Casimir inequalities for the spin-1 Heisenberg AB₃ chain

Each cell n ∈ ℤ has spins aₙ, bₙ, cₙ and dₙ of length 1 (ħ = 1), and

H = Σₙ [aₙ·bₙ + aₙ·cₙ + aₙ·dₙ + bₙ·aₙ₊₁ + cₙ·aₙ₊₁ + dₙ·aₙ₊₁].

Bound the ground-state energy per cell, e, in exact rationals by adding angular momenta.

Bounds and percentage ranges are rounded outwards (lower ends down, upper ends up). The gap and percentages come from the printed bounds.

Averaged over n, let x = ⟨aₙ·bₙ + aₙ·cₙ + aₙ·dₙ + bₙ·aₙ₊₁ + cₙ·aₙ₊₁ + dₙ·aₙ₊₁⟩/6, so that e = 6x. A block here is two groups of spins, with one coupling inside each and one between them. The pairs in a group of total length A add up to [A(A + 1) − Σs(s + 1)]/2, and groups of lengths A ≥ B have a scalar product in [−B(A + 1), AB]. A block's lowest level, averaged over its images under the lattice's symmetries, is a linear inequality on the means, and a linear program combines these.

Single bonds give x ≥ −2, so e ≥ −12.

Blocks of three spins:
- a₁·(b₁ + c₁) ≥ −1×(2 + 1), so x ≥ −3/2 (the last optimum had −2).
Then e = 6x ≥ −9. An optimal point is x = −3/2.

Blocks of four spins:
- a₁·(b₁ + c₁ + d₁) ≥ −1×(3 + 1), so x ≥ −4/3 (was −3/2).
Then e = 6x ≥ −8. An optimal point is x = −4/3.

Blocks of five spins:
- a₂·(b₁ + c₁ + d₁ + b₂) ≥ −1×(4 + 1), so x ≥ −5/4 (was −4/3).
Then e = 6x ≥ −15/2 = −7.5. An optimal point is x = −5/4.

Blocks of six spins:
- a₂·(b₁ + c₁ + d₁ + b₂ + c₂) ≥ −1×(5 + 1), so x ≥ −6/5 (was −5/4).
Then e = 6x ≥ −36/5 = −7.2. An optimal point is x = −6/5.

All two-group blocks of up to six among seven consecutive spins (ordered a₁, b₁, c₁, d₁, a₂, …), with 7 unknowns, stay at −36/5.

From above, take products of blocks in which two groups at full length are coupled to their least total spin. The projection theorem gives the moments, and a bond between blocks has their product. Periods of 1 and 2 cells were searched.
- Single spins, repeated every cell: point a₁ up and b₁, c₁, d₁ down. Then x = −1, so e ≤ −6.
- Pairs: nothing lower was found.
- Up to five spins, repeated every two cells: couple d₁ + b₂ + c₂ + d₂ (spin 4) with a₂ to total spin 3, pointing down, so that, for example, ⟨d₁·a₂⟩ = −5/4, ⟨dᶻ₁⟩ = −15/16 and ⟨aᶻ₂⟩ = 3/4; point a₁ up and b₁, c₁ down. Then x = (−2×1 − 4×5/4 − 4×15/16 − 2×3/4)/12 = −49/48, so e ≤ −49/8 = −6.125.

Numerically, locally translation-invariant density matrices on 7 spins certify e ≥ −7.00001 (0.2 s for the best cluster tried), and a matrix-product state of bond dimension 32 certifies e ≤ −6.926 (1 s). The gap between the rational bounds −36/5 and −49/8 is 1.08, about 16% of |e| ≈ 6.926. By the numerical bounds, the rational lower bound's own error is 18 to 26% of that gap.

The matrix-product state has x = −1.154 (uncertified).